Stability against breakup of charges (−2, −2, +3, +3, −2) of masses (2, 2, 1, 1, 1) in a plane

Five point charges move in a continuous plane, with H = Σ pᵢ²/2mᵢ + Σᵢ<ⱼ qᵢqⱼ/rᵢⱼ and ħ = 1. Particles 1 to 5 have charges −2, −2, +3, +3, −2 and masses 2, 2, 1, 1, 1. E is the bottom of the spectrum, at zero total momentum, with identical particles symmetric in space. Labels such as 13 name groups of particles. Is there a bound state, and by how much?

All bounds are rounded outwards (lower ones down, upper ones up). Percentages come from the printed numbers and, except the first trial function's, are rounded down.

By the HVZ theorem the continuum starts at the lowest breakup into two fragments. A trial energy proves binding only against lower bounds on those. A fragment with no attraction counts as 0, and a pair with attraction −g/r and ν = 1/mᵢ + 1/mⱼ has −2g²/ν. Triples are bounded below by a verified local energy (Barta) or by their pairs, and quadruples by a splitting into triples. Upper bounds come from Gaussians or from their own breakups. Rounded outwards:
13, 14, 23, 24: g = 6, ν = 1.5, energy −48
35, 45: g = 6, ν = 2, energy −36
123, 124: [−66.989, −66.592], at least 38% below its pair 13
134, 234: [−48.122, −48.000], not shown to be below its pair 13
135, 145, 235, 245: [−58.795, −58.435], at least 21% below its pair 13
345: [−36.069, −36.000], not shown to be below its pair 35
1234: [−122.523, −101.371]
1235, 1245: [−71.663, −66.592]
1345, 2345: [−107.488, −87.991]

The breakups, up to symmetry, are:
fragments | their charges | energy
135 + 24 | −1, +1 | [−106.795, −106.435]
123 + 45 | −1, +1 | [−102.989, −102.592]
1234 + 5 | +2, −2 | [−122.523, −101.371]
1345 + 2 | +2, −2 | [−107.488, −87.991]
1235 + 4 | −3, +3 | [−71.663, −66.592]
134 + 25 | +4, −4 | [−48.122, −48.000]
345 + 12 | +4, −4 | [−36.069, −36.000]
125 + 34 | −6, +6 | 0
The threshold is in [−122.523, −106.435]. If the lowest breakup has oppositely charged fragments, their 1/r tail binds them. Here every breakup is of that type. So the system is bound whatever a trial function gives.

A first trial function is exp(−Σ aᵢⱼrᵢⱼ²), with a₁₃ = a₁₄ = a₂₃ = a₂₄ = 8.9, a₃₅ = a₄₅ = 4.5 and the rest zero. Its kinetic energy is Σaν ≈ (4 × 8.9 × 1.5 + 2 × 4.5 × 2) ≈ 71.4. Each ⟨1/r⟩ is √(2π/Ω), where Ω is the pair's resistance in a network of conductances aᵢⱼ: Ω₁₂ = 0.1124, Ω₁₃ = Ω₁₄ = Ω₂₃ = Ω₂₄ = 0.07860, Ω₁₅ = Ω₂₅ = 0.1673, Ω₃₄ = 0.08969, Ω₃₅ = Ω₄₅ = 0.1335. The potential energy is 4 × 7.477 − 24 × 8.941 + 8 × 6.128 + 9 × 8.370 − 12 × 6.860 ≈ −142.6. The total, about −71.2, is 42% short of −122.523.

Sums of such Gaussians, symmetrized and with every aᵢⱼ locally optimized as a random search adds terms, under a growing cap on their widths, give in ball arithmetic the upper bounds U. Margins are relative, and rounded down.
Gaussians | U | margin below −122.523 | below −106.435 (no proof) | seconds
1 | −96.7 | −21.1% | −9.15% | 0.03
4 | −116.0 | −5.33% | 8.98% | 0.1
12 | −124.9 | 1.94% | 17.3% | 0.7
35 | −127.074 | 3.71% | 19.3% | 2.1
100 | −127.509 | 4.06% | 19.7% | 6.5
300 | −127.572 | 4.12% | 19.8% | 39

U first passes −122.523 with 12 Gaussians. The system is bound, by at least 5.04. A separate splitting of H into triples gives E ≥ −177.50, so the binding energy is at most 71.1.

In the last trial state (⟨1/r⟩ is rounded so as to raise the energy, and ⟨r⟩ is uncertified):
pairs | qᵢqⱼ | ⟨1/r⟩ | ⟨r⟩ | ⟨r⟩ of the pair alone
12 | +4 | 7.8192 | 0.197 | –
13, 14, 23, 24 | −6 | 12.046 | 0.169 | 0.125
15, 25 | +4 | 6.6244 | 0.235 | –
34 | +9 | 6.7109 | 0.221 | –
35, 45 | −6 | 9.2254 | 0.211 | 0.167